Two electrons in an oblate quantum dot

Two electrons in a trap with frequencies 1, 1 and 1.2 have the relative Hamiltonian H = p² + ¼[x² + y² + 1.44z²] + λ/r on ℝ³, in oscillator units, with λ = 9. E₁ ≤ E₂ ≤ … are its singlet levels that are odd in z, with angular momentum 1 about that axis.

Bounds, including ρ, are rounded outwards (lower ones down, upper ones up). Gaps come from the printed numbers.

At λ = 0, the levels 1.2(i + ½) + (j + 1), with i odd and j = 1, 3, …, begin with 3.8 at (1, 1), 5.8 at (1, 3), 6.2 at (3, 1), 7.8 at (1, 5), 8.2 at (3, 3), 8.6 at (5, 1) and 9.8 at (1, 7). The tangent 9/r ≥ 13.5/3.1 − 4.5r²/3.1³ takes 0.6042 off each squared trap frequency, leaving modes 0.9142 and 0.6291. So E₁ ≥ 6.984 from 4.3548 + 1.5 × 0.9142 + 2 × 0.6291 and E₂ ≥ 8.242 from 4.3548 + 1.5 × 0.9142 + 4 × 0.6291.

Trial functions are rᵏ Y(l, m = 1) exp(−0.275r²), with θ the angle from the z axis and |l| ≤ k ≤ D. H sends rᵏ to [l(l + 1) − k(k + 1)]rᵏ⁻² + λrᵏ⁻¹ + (1.1k + 1.65)rᵏ + (−0.0525 + 0.11 cos²θ)rᵏ⁺², and between l = 2, 4 and 6, cos²θ has diagonal 3/7, 37/77, 27/55 and couplings √(8/147) and √(280/4719).

Levels rise with λ, and if Eₙ₊₁ ≥ ρ, a state with mean η < ρ and variance σ² proves Eₙ ≥ η − σ²/(ρ − η). So start from E₇ ≥ 9.8, and raise λ while the Ritz value of E₆ (D = 28) stays under that.
λ | Ritz values just below η | η − σ²/(ρ − η) | from here on
3.5 | 7.05, 7.48, 8.92, 9.31 | 9.7601 − (3.0×10⁻²⁵)/(9.8 − 9.7601) | E₆ ≥ 9.76
4.75 | 5.75, 7.46, 7.93, 9.30 | 9.6943 − (2.6×10⁻²⁴)/(9.76 − 9.6943) | E₅ ≥ 9.694
5.75 | 6.12, 7.79, 8.28 | 9.5951 − (1.4×10⁻²³)/(9.694 − 9.5951) | E₄ ≥ 9.595

At λ = 9, take ρ = 9.595. On the lowest three Ritz vectors, each negative eigenvalue μ of H − ρ against (H − ρ)² gives one of Lehmann's lower bounds ρ + 1/μ, from E₃ down. E₁'s gap is relative to its Coulomb shift 3.49.
D | functions | E₃ | E₂ | E₁ | σ² for E₁ | gap | time
4 | 4 | [7.83, 9.58] | [7.24, 9.12] | [−36.99, 7.30] | 0.048 | 1269% | 7 ms
6 | 9 | [9.24, 9.39] | [8.758, 8.822] | [7.28597, 7.28641] | 0.00095 | 0.013% | 9 ms
8 | 16 | [9.3745, 9.3769] | [8.8080, 8.8097] | [7.2862295, 7.2862340] | 1.0×10⁻⁵ | 0.00013% | 10 ms
12 | 36 | [9.37674293, 9.37674310] | [8.80944740, 8.80944761] | [7.286232598, 7.286232599] | 5.0×10⁻¹⁰ | 2.9×10⁻⁸% | 20 ms
For E₁ alone, ρ = 8.242 would have served too. E₁'s trial state has weights 0.9708, 0.0289, 0.0003 in l = 2, 4, 6, and under 0.0001 in each other l.